Anisotropic chiral Rabi model: lowest level of a sector

A doublet (σz = ±1, σ₊ = σ₋† = |↑⟩⟨↓|) couples to untruncated oscillators a and b. In units of a's quantum,
H = a†a + b†b + 1.5σz + 0.8(aσ₊ + a†σ₋) + (b†σ₊ + bσ₋).
Enclose the lowest energy E among the states that H connects to |0,0,↓⟩ (no quanta in a, none in b).

Bounds are rounded outwards (lower ones down, upper ones up). Gaps, misses and percentage errors come from the printed numbers.

aσ₊ annihilates |0,0,↓⟩, and b†σ₊ and a†σ₋ alternately generate |0,0,↓⟩, |0,1,↑⟩, |1,1,↓⟩, |1,2,↑⟩, |2,2,↓⟩, …. In this chain d(n) = ⟨n|H|n⟩ and β(n) = ⟨n−1|H|n⟩², counting sites from 0.
|j,j,↓⟩: d(2j) = j + j − 1.5 = 2j − 1.5, β(2j) = 0.64j.
|j,j+1,↑⟩: d(2j+1) = j + (j+1) + 1.5 = 2j + 2.5, β(2j+1) = j+1.
Thus d = −1.5, 2.5, 0.5, 4.5, 2.5, 6.5, 4.5, 8.5, … and β = 0, 1, 0.64, 2, 1.28, 3, 1.92, 4, ….

For any weight q > 0, a link can lower the energy by at most qψ(n)² + (β/q)ψ(n−1)², by a completed square. So H ≥ diag R, with R(n) = d(n) − q(n) − β(n+1)/q(n+1) and q(0) = 0. The weights q(2j) = 2j and q(2j+1) = 2(j+1) give
R(2j) = 2j − 1.5 − 2j − 0.5 = −2,
R(2j+1) = 2j + 2.5 − 2(j+1) − 0.32 = 0.18.
So R = −2, 0.18, −2, 0.18, −2, … and E ≥ R(0) = −2.

Now keep sites 0 to 3 exact. For the tail, q(2j) = 1.6j and q(2j+1) = 1.6(j+1) give
R(2j) = 2j − 1.5 − 1.6j − 0.625 = 0.4j − 2.125,
R(2j+1) = 2j + 2.5 − 1.6(j+1) − 0.4 = 0.4j + 0.5.
Beyond site 3, R(n) ≥ R(4) = −1.325 ≥ x = −1.7552, so there the pivots of H − x, eliminated inwards by p(n) = d(n) − x − β(n+1)/p(n+1), are at least q(n). From q(4) = 3.2, rounding down:
p(3): 6.2552 − 1.28/3.2 → 5.8552
p(2): 2.2552 − 2/5.8552 → 1.9136
p(1): 4.2552 − 0.64/1.9136 → 3.9207
p(0): 0.2552 − 1/3.9207 → 0.0001
All are positive, so E ≥ −1.7552. The state ψ = (200, −51, 21, −5) has Σψ² = 43067 and Σdψ² = −60000 + 6502.5 + 220.5 + 112.5 = −53164.5, and the links subtract 2(10200√1 + 1071√0.64 + 105√2) ≥ 22410.5, so ⟨H⟩ ≤ (−53164.5 − 22410.5)/43067 ≤ −1.7548.

The coupling lowers the level by S = d(0) − E ≈ 0.255. Each row is a separate certificate, whose pivots keep more digits than the worked ones.
last site kept | lower (pivots) | upper (chain cut there) | gap/S | time
1 | −1.760 | −1.736 | 0.094 | 3 ms
2 | −1.7587 | −1.7520 | 0.026 | 3 ms
3 | −1.75507 | −1.75483 | 9.4e-4 | 3 ms
4 | −1.755035 | −1.755003 | 1.3e-4 | 3 ms
5 | −1.75502117 | −1.75502022 | 3.7e-6 | 4 ms
6 | −1.755021021 | −1.755020937 | 3.3e-7 | 3 ms

The bound −2 misses by 96% of S, of which 54% is ⟨R⟩ − R(0) and 46% the dropped squares. Uncertified, ⟨a†a⟩ ≈ 0.0112, ⟨b†b⟩ ≈ 0.0722 and ⟨σz⟩ ≈ −0.878.

Second-order perturbation theory about site 0 gives −1.5 − 1/4 ≈ −1.75000, which is too high by 2.0% of S. Fourth order adds (1/4²)(1/4 − 0.64/2) ≈ −0.00438, and the sum, −1.75438, is too high by 0.25% of S.

With the couplings scaled by λ, new round weights, and the miss and S taken from each row's upper bound:
λ | bound from the least R | E | its miss/S
0.25 | −1.5313 | [−1.5157, −1.5156] | 101%
0.5 | −1.6250 | [−1.5628, −1.5627] | 99%
1.5 | −2.625 | [−2.093, −2.092] | 90%
2 | −3.500 | [−2.611, −2.610] | 80%
3 | −6.00 | [−4.39, −4.38] | 56%